Freezing one spin at a time: a lower bound for an acyclic C₁₄H₁₆ dianion in the Hubbard model

The neutral parent is C₁₄H₁₆, with the SMILES [CH2]C=CC(=CC=C)C=C(C=C)C([CH2])=C. Its 14 carbons, numbered in that order, have one π orbital each, and the 13 bonds are 1–2–…–7, 8–9–10–11, 12–13, 4–8, 9–12 and 12–14. The Hamiltonian is H = −t Σ hᵢⱼ + U Σ nᵢ↑nᵢ↓, where hᵢⱼ = Σσ (c†ᵢσ cⱼσ + h.c.) hops along a bond. Here t = 1 and U = 4, so energies are in units of t.

We bound E₀, the lowest energy of this finite lattice model with 16 π electrons, from below using only 14×14 matrices.

Bounds are rounded outwards (lower ones down, upper ones up), unless marked “about”. Gaps and percentages come from the printed numbers.

The Hückel levels are ±2.201, ±1.873, ±1.414, ±1.222, ±1, ±0.397 and 0 (twice), so 16 free electrons close a shell below a gap of 0.397. Minimizing the one-body part and the interaction separately gives about −8.21. From above, the best determinant found, which breaks spin symmetry with |n↑ − n↓| up to 0.87, gives 0.345 and a matrix-product state of bond dimension 200 gives E₀ ≤ −1.466, a correlation energy of 1.811.

Every multiplet has a state with eight electrons of each spin. Write H = H↑ + H↓, where H↑ has the up spins' one-body terms and half of the interaction. The down electrons don't move in H↑ (a Falicov–Kimball model), so its minimum is found by freezing them on eight atoms, raising those by 2, and filling the lowest eight levels. H↓ has the same minimum. There are 3,003 patterns, in 1,225 symmetry classes, and all were bounded in interval arithmetic in 0.1 s. These are the lowest eight and the highest two. A bond is cut if just one of its ends holds a frozen electron.

frozen on | equivalent patterns | bonds cut | moving electrons there | energy ≥
{2, 3, 4, 6, 8, 9, 10, 12} | 2 | 7 | 2.69 | −1.5500
{2, 4, 6, 8, 9, 10, 11, 12} | 1 | 8 | 2.75 | −1.5437
{1, 2, 3, 4, 6, 8, 10, 12} | 2 | 9 | 2.74 | −1.5150
{2, 4, 6, 9, 10, 11, 12, 13} | 2 | 9 | 2.74 | −1.4811
{1, 3, 4, 6, 8, 9, 10, 12} | 2 | 8 | 2.72 | −1.4787
{2, 3, 4, 6, 9, 10, 11, 12} | 2 | 8 | 2.74 | −1.4691
{2, 3, 4, 6, 8, 9, 11, 12} | 2 | 8 | 2.74 | −1.4678
{1, 2, 3, 6, 8, 9, 10, 12} | 2 | 7 | 2.72 | −1.4517
{1, 2, 3, 5, 7, 11, 13, 14} | 2 | 7 | not unique | −0.1605
{1, 3, 5, 7, 8, 11, 13, 14} | 1 | 11 | 3.22 | −0.0676

With {2, 3, 4, 6, 8, 9, 10, 12} frozen, the filled levels are −0.979, −0.853, −0.496, −0.477, −0.237, 0, 0.505 and 0.987, and the next is 1.805. Before rounding, the filled levels add up to the table's first energy, so E₀ ≥ 2×(−1.5500) = −3.1000. That closes 76% of the distance from −8.21 to the upper bound and leaves 90% of the correlation energy.

Nothing yet makes the frozen and the moving electrons share one density, as the two spins do at Sᶻ = 0 in any multiplet. Adding Σ wᵢ(nᵢ↑ − nᵢ↓) to H↑ and subtracting it from H↓ leaves H unchanged, and keeps the halves mirror images. A moving electron now pays wᵢ and a frozen one −wᵢ. The table gives mean densities per spin and atom for the pattern above, each rounded on its own, and tuned values of w, with w₁ = 0.

equivalent atoms | frozen | moving | trial state | w
1, 7 | 0 | 0.89 | 0.57 | 0
2, 6 | 1 | 0.25 | 0.56 | −0.12
3, 5 | 1/2 | 0.67 | 0.62 | −0.05
4 | 1 | 0.37 | 0.58 | −0.14
8 | 1 | 0.33 | 0.60 | −0.06
9 | 1 | 0.50 | 0.61 | −0.11
10 | 1 | 0.25 | 0.55 | −0.1
11 | 0 | 0.88 | 0.55 | −0.01
12 | 1 | 0.27 | 0.55 | −0.16
13, 14 | 0 | 0.91 | 0.53 | 0.04

lowest patterns now | bonds cut | filled levels' sum ≥ | Σw over the pattern | energy ≥
{1, 2, 4, 6, 7, 9, 13, 14} | 10 | −1.5201 | −0.41 | −1.1101
{3, 5, 8, 10, 11, 12, 13, 14} | 8 | −1.4547 | −0.35 | −1.1047
{1, 2, 4, 6, 9, 10, 11, 13} | 9 | −1.6637 | −0.56 | −1.1037
{1, 2, 4, 7, 9, 10, 11, 13} | 8 | −1.5434 | −0.44 | −1.1034
{2, 3, 4, 5, 6, 9, 13, 14} | 8 | −1.6111 | −0.51 | −1.1011
{3, 5, 8, 9, 10, 11, 13, 14} | 8 | −1.4011 | −0.3 | −1.1011

So E₀ ≥ 2×(−1.1101) = −2.2202, and the gap shrinks by 54%, to 42% of the correlation energy. For other U and electron numbers N the same steps give:

U | N | a lowest pattern at w = 0 | bonds cut | E₀ ≥ | with tuned w | E₀ ≤ (determinant)
−4 | 16 | {1, 3, 5, 7, 8, 10, 13, 14} | 12 | −40.470 | −40.168 | −37.759
0.5 | 16 | {2, 4, 6, 8, 9, 10, 11, 12} | 8 | −14.267 | −13.974 | −13.874
2 | 16 | {2, 4, 6, 8, 9, 10, 11, 12} | 8 | −9.027 | −8.277 | −7.058
8 | 16 | {2, 3, 4, 6, 8, 9, 10, 12} | 7 | 6.654 | 7.627 | 10.751
16 | 16 | {2, 3, 4, 5, 8, 9, 10, 12} | 5 | 23.847 | 24.650 | 27.616
4 | 14 | {1, 3, 5, 7, 8, 10, 12} | 13 | −8.683 | −8.683 | −6.042
4 | 18 | {2, 3, 4, 5, 6, 8, 9, 10, 12} | 5 | 3.477 | 4.716 | 7.049